Bazley against Temple for masses 1, 1 and 20 and charges −3/4, −1 and 20

In the 3D continuum (ħ = 1), three particles with masses 1, 1 and 20 and charges −3/4, −1 and 20 have
H = p₁²/2 + p₂²/2 + p₃²/40 + 3/(4r₁₂) − 15/r₁₃ − 20/r₂₃.
E is the bottom of the spectrum at zero total momentum, with no exchange symmetry imposed.

Final and intermediate bounds are rounded outwards (lower ones down, upper ones up), with the masses around a fixed centre rounded up. Gaps come from the printed bounds.

1. Bazley's projection. Since p₃² = (p₁ + p₂)² = −p₁²/2 + p₂²/3 + (2/3)((3/2)p₁ + p₂)², the kinetic energy is at least that of masses 1.03 and 0.984 around a fixed centre. Without 3/(4r₁₂) the ground state is exp(−15.45r₁₃ − 19.68r₂₃), at −927/8 − 196.8 = −312.675, and the next level is 2781/32 higher. That alone gives E ≥ −312.675. The bare ground state has ⟨r₁₂⟩ = 3/30.9 + 3/39.36 − (3·15.45² + 7·15.45·19.68 + 3·19.68²)/(2·35.13³) ≤ 0.1272, so by Cauchy–Schwarz 3/(4r₁₂) is at least (3/4)/0.1272 times its projector. That lifts this one state and leaves the next level where it is.
E ≥ −312.675 + min((3/4)/0.1272, 2781/32) ≥ −306.779. It also shows that H's second level is at least −225.769.

2. Unscreened exponents. For ψ = exp(−14.3r₁₃ − 19r₂₃),
Hψ/ψ = −296.88225 + 0.015/r₁₃ − 0.05/r₂₃ + 3/(4r₁₂) − 13.585·cos θ, with θ the angle at 3.
1/r₁₃ has mean and standard deviation 14.3, and 1/r₂₃ has 19; cos θ has mean 0 and variance 1/3. These are independent. Particle 2's cloud has the potential 1/r − (19 + 1/r)e^(−38r), and ⟨1/r₁₂²⟩ = ∫k dk/((1 + k²/817.96)(1 + k²/1444))².
⟨1/r₁₂⟩ = 14.3·19·(14.3² + 3·14.3·19 + 19²)/33.3³ ≈ 10.15831
⟨1/r₁₂²⟩ = 2·271.7²·565.49/156.51² − 8·271.7⁴·ln(19/14.3)/156.51³ ≈ 176.8157, so Var(1/r₁₂) ≈ 73.624
⟨1/(r₁₂r₁₃)⟩ = 14.3²·19·52.3/33.3² ≈ 183.2479, so their covariance is about 37.984
⟨1/(r₁₂r₂₃)⟩ = 19²·14.3·47.6/33.3² ≈ 221.5959, so their covariance is about 28.588
⟨cos θ/r₁₂⟩ = 271.7²/33.3³ ≈ 1.9992
H's mean is −296.88225 + 0.015·14.3 − 0.05·19 + (3/4)·10.15831, between −290.000 and −289.999, so E ≤ −289.999. Its variance, about (0.015·14.3)² + (0.05·19)² + 13.585²/3 + (9/16)·73.624 + 0.0225·37.984 − 0.075·28.588 − 20.3775·1.9992, is at most 61.86.
Temple's inequality, mean − variance/(second level − mean), gives E ≥ −290.000 − 61.86/(289.999 − 225.769) ≥ −290.964.

3. Screened exponents. For ψ = exp(−14r₁₃ − 19r₂₃),
Hψ/ψ = −292.425 − 0.3/r₁₃ − 0.05/r₂₃ + 3/(4r₁₂) − 13.3·cos θ.
1/r₁₃ has mean and standard deviation 14, and 1/r₂₃ has 19.
⟨1/r₁₂⟩ = 14·19·(14² + 3·14·19 + 19²)/33³ ≈ 10.02950
⟨1/r₁₂²⟩ = 2·266²·557/165² − 8·266⁴·ln(19/14)/165³ ≈ 172.4642, so Var(1/r₁₂) ≈ 71.873
⟨1/(r₁₂r₁₃)⟩ = 14²·19·52/33² ≈ 177.8219, so their covariance is about 37.409
⟨1/(r₁₂r₂₃)⟩ = 19²·14·47/33² ≈ 218.1249, so their covariance is about 27.564
⟨cos θ/r₁₂⟩ = 266²/33³ ≈ 1.9689
H's mean is −292.425 − 0.3·14 − 0.05·19 + (3/4)·10.02950, between −290.053 and −290.052, so E ≤ −290.052. Its variance, about (0.3·14)² + (0.05·19)² + 13.3²/3 + (9/16)·71.873 − 0.45·37.409 − 0.075·27.564 − 19.95·1.9689, is at most 59.76.
Temple's inequality gives E ≥ −290.053 − 59.76/(290.052 − 225.769) ≥ −290.983.

4. Retuned exponents, aimed at Temple's bound. For ψ = exp(−14.2r₁₃ − 19r₂₃),
Hψ/ψ = −295.386 − 0.09/r₁₃ − 0.05/r₂₃ + 3/(4r₁₂) − 13.49·cos θ.
1/r₁₃ has mean and standard deviation 14.2, and 1/r₂₃ has 19.
⟨1/r₁₂⟩ = 14.2·19·(14.2² + 3·14.2·19 + 19²)/33.2³ ≈ 10.115666
⟨1/r₁₂²⟩ = 2·269.8²·562.64/159.36² − 8·269.8⁴·ln(19/14.2)/159.36³ ≈ 175.36849, so Var(1/r₁₂) ≈ 73.0418
⟨1/(r₁₂r₁₃)⟩ = 14.2²·19·52.2/33.2² ≈ 181.43649, so their covariance is about 37.7940
⟨1/(r₁₂r₂₃)⟩ = 19²·14.2·47.4/33.2² ≈ 220.44371, so their covariance is about 28.2461
⟨cos θ/r₁₂⟩ = 269.8²/33.2³ ≈ 1.98916
H's mean is −295.386 − 0.09·14.2 − 0.05·19 + (3/4)·10.115666, between −290.028 and −290.027, so E ≤ −290.027. Its variance, about (0.09·14.2)² + (0.05·19)² + 13.49²/3 + (9/16)·73.0418 − 0.135·37.7940 − 0.075·28.2461 − 20.235·1.98916, is at most 56.82.
Temple's inequality gives E ≥ −290.028 − 56.82/(290.027 − 225.769) ≥ −290.913.

Result: −290.913 ≤ E ≤ −290.052. Relative to the trial state's total binding, 290.052, the gaps are 7.8% (no repulsion), 5.8% (Bazley), 0.31% (Temple, unscreened exponents), 0.32% (Temple, screened exponents) and 0.30% (Temple, retuned exponents). A large basis gives −290.140 (uncertified), 0.773 above the lower bound and 0.088 below the upper. By Eckart's inequality, the ground state's weight in exp(−14r₁₃ − 19r₂₃) is at least (290.052 − 225.769)/(290.913 − 225.769) ≥ 0.986.

Second case. Three particles with masses 1, 1 and 20 and charges −3/2, −1 and 20 have
H = p₁²/2 + p₂²/2 + p₃²/40 + 3/(2r₁₂) − 30/r₁₃ − 20/r₂₃.

1. Bazley's projection. Since p₃² = (p₁ + p₂)² = p₁²/3 − p₂²/2 + (3/2)((2/3)p₁ + p₂)², the kinetic energy is at least that of masses 0.984 and 1.03 around a fixed centre. Without 3/(2r₁₂) the ground state is exp(−29.52r₁₃ − 20.6r₂₃), at −442.8 − 206 = −648.8, and the next level is 309/2 higher. That alone gives E ≥ −648.8. The bare ground state has ⟨r₁₂⟩ = 3/59.04 + 3/41.2 − (3·29.52² + 7·29.52·20.6 + 3·20.6²)/(2·50.12³) ≤ 0.09129, so by Cauchy–Schwarz 3/(2r₁₂) is at least (3/2)/0.09129 times its projector.
E ≥ −648.8 + min((3/2)/0.09129, 309/2) ≥ −632.37. It also shows that H's second level is at least −494.3.

2. Unscreened exponents. For ψ = exp(−28.6r₁₃ − 19r₂₃),
Hψ/ψ = −618.954 + 0.03/r₁₃ − 0.05/r₂₃ + 3/(2r₁₂) − 27.17·cos θ, with θ the angle at 3.
1/r₁₃ has mean and standard deviation 28.6, and 1/r₂₃ has 19; cos θ has mean 0 and variance 1/3. These are independent. Particle 2's cloud has the potential 1/r − (19 + 1/r)e^(−38r), and ⟨1/r₁₂²⟩ = ∫k dk/((1 + k²/3271.84)(1 + k²/1444))².
⟨1/r₁₂⟩ = 28.6·19·(28.6² + 3·28.6·19 + 19²)/47.6³ ≈ 14.15387
⟨1/r₁₂²⟩ = 2·543.4²·1178.96/456.96² − 8·543.4⁴·ln(28.6/19)/456.96³ ≈ 344.6876, so Var(1/r₁₂) ≈ 144.36
⟨1/(r₁₂r₁₃)⟩ = 28.6²·19·66.6/47.6² ≈ 456.8209, so their covariance is about 52.020
⟨1/(r₁₂r₂₃)⟩ = 19²·28.6·76.2/47.6² ≈ 347.2276, so their covariance is about 78.304
⟨cos θ/r₁₂⟩ = 543.4²/47.6³ ≈ 2.7379
H's mean is −618.954 + 0.03·28.6 − 0.05·19 + (3/2)·14.15387, between −597.82 and −597.81, so E ≤ −597.81. Its variance, about (0.03·28.6)² + (0.05·19)² + 27.17²/3 + (9/4)·144.36 + 0.09·52.020 − 0.15·78.304 − 81.51·2.7379, is at most 342.3.
Temple's inequality, mean − variance/(second level − mean), gives E ≥ −597.82 − 342.3/(597.81 − 494.3) ≥ −601.13.

3. Screened exponents. For ψ = exp(−28.3r₁₃ − 18.4r₂₃),
Hψ/ψ = −598.21125 − 0.285/r₁₃ − 0.68/r₂₃ + 3/(2r₁₂) − 26.036·cos θ.
1/r₁₃ has mean and standard deviation 28.3, and 1/r₂₃ has 18.4.
⟨1/r₁₂⟩ = 28.3·18.4·(28.3² + 3·28.3·18.4 + 18.4²)/46.7³ ≈ 13.81263
⟨1/r₁₂²⟩ = 2·520.72²·1139.45/462.33² − 8·520.72⁴·ln(28.3/18.4)/462.33³ ≈ 328.5464, so Var(1/r₁₂) ≈ 137.76
⟨1/(r₁₂r₁₃)⟩ = 28.3²·18.4·65.1/46.7² ≈ 439.8838, so their covariance is about 48.986
⟨1/(r₁₂r₂₃)⟩ = 18.4²·28.3·75/46.7² ≈ 329.4956, so their covariance is about 75.343
⟨cos θ/r₁₂⟩ = 520.72²/46.7³ ≈ 2.6623
H's mean is −598.21125 − 0.285·28.3 − 0.68·18.4 + (3/2)·13.81263, between −598.07 and −598.06, so E ≤ −598.06. Its variance, about (0.285·28.3)² + (0.68·18.4)² + 26.036²/3 + (9/4)·137.76 − 0.855·48.986 − 2.04·75.343 − 78.108·2.6623, is at most 354.0.
Temple's inequality gives E ≥ −598.07 − 354.0/(598.06 − 494.3) ≥ −601.49.

4. Retuned exponents, aimed at Temple's bound. For ψ = exp(−28.5r₁₃ − 18.8r₂₃),
Hψ/ψ = −611.98725 − 0.075/r₁₃ − 0.26/r₂₃ + 3/(2r₁₂) − 26.79·cos θ.
1/r₁₃ has mean and standard deviation 28.5, and 1/r₂₃ has 18.8.
⟨1/r₁₂⟩ = 28.5·18.8·(28.5² + 3·28.5·18.8 + 18.8²)/47.3³ ≈ 14.04052
⟨1/r₁₂²⟩ = 2·535.8²·1165.69/458.81² − 8·535.8⁴·ln(28.5/18.8)/458.81³ ≈ 339.2822, so Var(1/r₁₂) ≈ 142.15
⟨1/(r₁₂r₁₃)⟩ = 28.5²·18.8·66.1/47.3² ≈ 451.1560, so their covariance is about 51.001
⟨1/(r₁₂r₂₃)⟩ = 18.8²·28.5·75.8/47.3² ≈ 341.2774, so their covariance is about 77.316
⟨cos θ/r₁₂⟩ = 535.8²/47.3³ ≈ 2.7128
H's mean is −611.98725 − 0.075·28.5 − 0.26·18.8 + (3/2)·14.04052, between −597.96 and −597.95, so E ≤ −597.95. Its variance, about (0.075·28.5)² + (0.26·18.8)² + 26.79²/3 + (9/4)·142.15 − 0.225·51.001 − 0.78·77.316 − 80.37·2.7128, is at most 297.8.
Temple's inequality gives E ≥ −597.96 − 297.8/(597.95 − 494.3) ≥ −600.84.

Result: −600.84 ≤ E ≤ −598.06. Relative to the trial state's total binding, 598.06, the gaps are 8.5% (no repulsion), 5.7% (Bazley), 0.51% (Temple, unscreened exponents), 0.57% (Temple, screened exponents) and 0.46% (Temple, retuned exponents). A large basis gives −598.23 (uncertified). By Eckart's inequality, the ground state's weight in exp(−28.3r₁₃ − 18.4r₂₃) is at least (598.06 − 494.3)/(600.84 − 494.3) ≥ 0.973.